Boundary terms in a cluster bound for the site-dependent Hubbard model on the diamond-decorated square lattice at n = 1/2

Spin-½ electrons move on an infinite two-dimensional lattice with sites A, B, C, D and E in each cell. Each cell's bonds, with the far end's cell offset in brackets, are A–B, A–C, A–D, A–E, B–A(1,0), C–A(1,0), D–A(0,1), E–A(0,1). Coordination numbers are 8 for A, and 2 for B, C, D and E.

  H = −Σ_bonds t T_ij + Σ_sites U d_i,

with T_ij = Σ_σ (c†_iσ c_jσ + h.c.), n_i = n_i↑ + n_i↓ and d_i = n_i↑ n_i↓. Here t = 1; U = −2 on A; U = 8 on B, C, D and E. There are n = 1/2 electrons per site, or 5/2 per cell, and e is the ground-state energy per site.

Take the cluster A00 B00 C00 D00 A10, with sites numbered 1 to 5 in that order. Sites are named by position, so B10 is site B of cell (1,0). Which equalities between the means of equivalent operators raise its lower bound on e most, starting from equal weights?

Bounds are rounded outwards (lower ones down, upper ones up). Gaps and percentages come from the printed numbers.

Averaging a ground state over the lattice's symmetries keeps its energy and gives equivalent terms equal means. The equivalent sites are B ~ C ~ D ~ E. So if a cluster operator h has the same total coefficient, for each type of term, as one cell of H − μ Σ n_i, then 5e − 2.5μ = ⟨h⟩, which is at least the lowest level λ of h over all sectors of particle number and Sᶻ. Each bound has its own best μ, and a cluster's means refer to a mixture of the lowest states of h with the right density. The cluster has the bonds 12 13 14 25 35. Equal weights give
  h = −1.6(T_12 + T_13 + T_14 + T_25 + T_35) − (d_1 + d_5) + (32/3)(d_2 + d_3 + d_4) − μ[0.5(n_1 + n_5) + (4/3)(n_2 + n_3 + n_4)],
and e ≥ −1.6401 at μ ≈ −1.84. The largest sector has 100 states. Some of the means that should agree are (uncertified)
  d_1 0.548, d_5 0.606;
  T_12 0.783, T_14 1.103, T_25 0.913;
  n_1 1.465, n_5 1.498;
  n_2 0.269, n_4 0.227.

Upper bounds come from trial states. Uncorrelated sites, filled at random so as to minimize just the on-site terms, have energy −0.4. A Hartree–Fock state in a doubled cell (local spins up to 0.44, a net spin of 0.05 per site, densities that differ by up to 0.73 on equivalent sites) gives e ≤ −1.1300. Separate strips holding 7/8 of the bonds, in matrix-product states of bond dimension 50, give e ≤ −1.0944. A gap is the distance from a lower bound to −1.1300, relative to the energy −0.4 + 1.1300 = 0.7300 gained over the uncorrelated sites.

If operators F and G are equivalent in the lattice, a multiple of F − G may be added to h, and the best one forces ⟨F⟩ = ⟨G⟩. Below, operators are averaged over the permutations generated by (2 3). We write S_i for the spin at i, P_ij = c†_i↑ c†_i↓ c_j↓ c_j↑ + h.c., X_ij = Σ_σ (c†_iσ c_jσ + h.c.) n_i,−σ, Y_ij = Σ_σ (c†_iσ c_jσ + h.c.)(n_i,−σ − n_j,−σ)² and S_ij = ½ c†_i σ c_j + h.c. (σ being the Pauli matrices). For the five types of operator whose means disagree most, among simple ones on up to three orbitals, imposing just the most violated relation gives
  Y_14 − Y_12, with mean 0.358: e ≥ −1.6209;
  T_14 − T_12, with mean 0.320: e ≥ −1.6238;
  X_14 − X_12, with mean 0.306: e ≥ −1.6221;
  n_1 T_25 − n_5 T_12, with mean 0.190: e ≥ −1.6380;
  n_2 T_14 − n_4 T_12, with mean 0.133: e ≥ −1.6121.
Each step below makes such trials and keeps the best, reoptimizing all coefficients. An arrow is a translation, and ~ another symmetry.
step | F | G | their sites | ⟨F⟩, ⟨G⟩ before | both after | lower bound | its rise as a share of the starting gap
1 | n_2 T_14 | n_4 T_12 | B00 A00 D00 ~ D00 A00 B00 | 0.260, 0.127 | 0.232 | −1.6121 | 5.5%
2 | X_14 | X_12 | A00 D00 ~ A00 B00 | 0.878, 0.555 | 0.667 | −1.5904 | 4.3%
3 | n_2 n_5 | n_1 n_4 | B00 A10 ~ A00 D00 | 0.324, 0.233 | 0.295 | −1.5836 | 1.3%
4 | Y_14 | Y_25 | A00 D00 ~ B00 A10 | 0.716, 0.581 | 0.635 | −1.5790 | 0.9%
5 | X_25 | X_41 | B00 A10 ~ D00 A00 | 0.076, 0.044 | 0.067 | −1.5768 | 0.4%
6 | T_14 | T_12 | A00 D00 ~ A00 B00 | 0.949, 0.863 | 0.882 | −1.5742 | 0.5%
7 | X_15 | X_51 | A00 A10 ~ A10 A00 | −0.013, −0.032 | −0.020 | −1.5739 | 0.1%
8 | n_2 | n_4 | B00 ~ D00 | 0.289, 0.275 | 0.286 | −1.5725 | 0.3%
9 | d_5 | d_1 | A10 → A00 | 0.504, 0.477 | 0.488 | −1.5720 | 0.1%
10 | S_4·S_12 | S_2·S_14 | D00 A00 B00 ~ B00 A00 D00 | −0.011, −0.017 | −0.016 | −1.5714 | 0.1%
11 | S_5·S_12 | S_1·S_25 | A10 A00 B00 ~ A00 B00 A10 | −0.017, −0.025 | −0.022 | −1.5709 | 0.1%
12 | P_12 | P_25 | A00 B00 ~ B00 A10 | 0.061, 0.049 | 0.055 | −1.5705 | 0.1%

At step 3 the largest mismatch, 0.239 between n_5 T_12 and n_1 T_25, would have gained 0.0036, against 0.0068 for the one kept. Steps 1, 2, 3, 4, 5, 7, 10, 11 and 12 bring in operators that h did not contain. Rounded to three decimals, the final certificate, at μ = −1.423, adds to h
  −0.725(n_2 T_14 − n_4 T_12) + 0.089(X_14 − X_12) + 0.534(n_2 n_5 − n_1 n_4) + 0.524(Y_14 − Y_25) + 1.06(X_25 − X_41) + 0.935(T_14 − T_12) + 0.158(X_15 − X_51) + 1.513(n_2 − n_4) + 0.191(d_5 − d_1) + 1.469(S_4·S_12 − S_2·S_14) + 0.615(S_5·S_12 − S_1·S_25) + 0.344(P_12 − P_25).
With 0, 1, 2, … electrons the lowest levels are about 0.00, −2.21, −4.294, −4.295, −4.295, −4.295, −0.71, 5.27, 16.01, 29.92, 44.23. The proved minimum gives e ≥ [−4.2950 − 1.423 × 2.5]/5 = −1.5705.

Optimizing the weights of H's terms imposes 6 relations and gives −1.5731. Whole families, with R_kij = c†_k↑ c†_k↓ (c_i↓ c_j↑ + c_j↓ c_i↑) + h.c., add to that:
family | more relations | lower bound | share of that gap closed
+ X_ij | 6 | −1.5708 | 0.5%
+ Y_ij | 2 | −1.5709 | 0.5%
+ S_k·S_ij | 4 | −1.5721 | 0.2%
+ n_k S_i·S_j | 4 | −1.5723 | 0.2%
+ S_i·S_j | 2 | −1.5723 | 0.2%
+ n_k T_ij | 4 | −1.5723 | 0.2%
+ R_kij | 4 | −1.5723 | 0.2%
+ d_k S_i·S_j | 4 | −1.5725 | 0.1%
+ n_i n_j | 2 | −1.5726 | 0.1%
+ P_ij | 2 | −1.5726 | 0.1%
+ n_i d_j | 6 | −1.5728 | 0.1%
+ the families on up to two orbitals together | 22 | −1.5683 | 1.1%
+ the families on up to three orbitals together | 47 | −1.5676 | 1.2%
The first eight families' largest mismatches at the optimized weights are X_14 0.663 against X_12 0.603; Y_14 0.702 against Y_12 0.628; S_1·S_23 −0.155 against S_5·S_23 −0.162; n_5 S_1·S_2 −0.098 against n_1 S_2·S_5 −0.105; S_1·S_2 −0.077 against S_1·S_4 −0.093; n_5 T_23 0.554 against n_1 T_23 0.546; R_125 0.056 against R_512 0.044; d_5 S_1·S_2 −0.040 against d_1 S_2·S_5 −0.042.
The families d_i d_j, d_k T_ij and n_k n_i n_j, with seven relations in all, gain next to nothing alone and have no row. The last row took 0.6 s from a warm start, and the twelve chosen relations reach 96% of its gain over their starting point.

The gap 0.4376 of the best bound splits among the terms of H by the difference of their uncertified means:
term | coefficient per site | mean in the bound | in the best trial state | part of the gap
d_i on A | −0.4 | 0.4880 | 0.4941 | −0.002
d_i on B, C, D and E | 6.4 | 0.0049 | 0.0086 | 0.024
T_ij | −1.6 | 0.8773 | 0.6171 | 0.416

Result: −1.5676 ≤ e ≤ −1.1300, a gap of 60%. The lower bound comes from adding the families on up to three orbitals together, by a separate certificate that is not shown.